Building the Kantorovich potential of four electrons on 8 sites of a face-centred cubic lattice

A finite lattice model has four electrons, at most two per site. With coordinates in units of 1/√2, the sites are A (1,0,0), B (2,1,0), C (0,0,1), D (1,1,1), E (0,2,1), F (1,2,2), G (0,3,2), H (0,2,3). The Coulomb pair energy 36/r is rounded to w = 36, 25, 21, 18, 16, 15, 14 at squared distances r² = 1, 2, 3, 4, 5, 6, 7. A pair on one site has w = 70. The mean occupations are ρ = A 0.65, B 0.3, C 0.75, D 0.5, E 0.35, F 0.7, G 0.25, H 0.5. A plan is a mixture of configurations (lists of occupied sites) with these means, and V is the least mean repulsion of any plan. No quantum state with these occupations has less.

The pair energies are
   A  B  C  D  E  F  G  H
A 70 36 36 36 21 18 14 14
B    70 21 36 21 21 15 14
C       70 36 25 21 16 18
D          70 36 36 21 21
E             70 36 36 25
F                70 36 36
G                   70 36
H                      70

Given any potential u on the sites, call a configuration's repulsion minus its sum of u its net energy. If c is the lowest of the 266 net energies, averaging gives V ≥ c + Σ u_i ρ_i. Start from the Fermi–Amaldi potential, 3/4 of Σ_j w_ij ρ_j, rounded: u = A 99, B 83, C 102, D 112, E 96, F 105, G 82, H 86. The lowest is ACFH, with c = 143 − 99 − 102 − 105 − 86 = −249, so V ≥ −249 + 392.35 = 143.35.

If every lowest configuration has at most k electrons in a set S, but ρ(S) > k, raising u on S by δ gains δ(ρ(S) − k), until a fuller configuration ties. Each step scans many sets for an S with a large gain. It lists the configurations that are lowest, then one that ties with them soonest and its present net energy.
1. S = D has ρ = 0.5 but gets none from ACFH. ADFH has 1 there, at 161 − 99 − 112 − 105 − 86 = −241, so δ = 8. Now u = (99, 83, 102, 120, 96, 105, 82, 86), c = −249, V ≥ 147.35.
2. S = BCDEF has ρ = 2.6 but gets 2 from ACFH, ADFH. ACEF has 3 there, at 157 − 99 − 102 − 96 − 105 = −245, so δ = 4. Now u = (99, 87, 106, 124, 100, 109, 82, 86), c = −257, V ≥ 149.75.
3. S = G has ρ = 0.25 but gets none from ACEF, ACFH, ADFH, BCDH, BCEF, BCFH, CDFH. ACFG has 1 there, at 141 − 99 − 106 − 109 − 82 = −255, so δ = 2. Now u = (99, 87, 106, 124, 100, 109, 84, 86), c = −257, V ≥ 150.25.
4. S = EGH has ρ = 1.1 but gets 1 from ACEF, ACFG, ACFH, ADFH, BCDH, BCEF, BCFH, CDFG, CDFH. ADEH has 2 there, at 153 − 99 − 124 − 100 − 86 = −256, so δ = 1. Now u = (99, 87, 106, 124, 101, 109, 85, 87), c = −258, V ≥ 150.35.

The lowest configurations can now be mixed into ρ, and such a plan attains the bound:
probability | configuration | repulsion | sum of u
0.2 | ACFG | 36 + 18 + 14 + 21 + 16 + 36 = 141 | 399
0.2 | BCDH | 21 + 36 + 14 + 36 + 18 + 21 = 146 | 404
0.15 | ACEF | 36 + 21 + 18 + 25 + 21 + 36 = 157 | 415
0.15 | ADFH | 36 + 18 + 14 + 36 + 21 + 36 = 161 | 419
0.1 | ADEH | 36 + 21 + 14 + 36 + 21 + 25 = 153 | 411
0.1 | BCEF | 21 + 21 + 21 + 25 + 21 + 36 = 145 | 403
0.05 | ACFH | 36 + 18 + 14 + 21 + 18 + 36 = 143 | 401
0.05 | CDFG | 36 + 21 + 16 + 36 + 21 + 36 = 166 | 424
Hence V = 0.2·141 + 0.2·146 + 0.15·157 + 0.15·161 + 0.1·153 + 0.1·145 + 0.05·143 + 0.05·166 = 150.35, which is 111.79 below the mean field, ½Σ_ij w_ij ρ_i ρ_j ≈ 262.14. Relative to that 111.79, the gap was 6.3% initially, 2.7% after step 1, 0.54% after step 2 and 0.089% after step 3.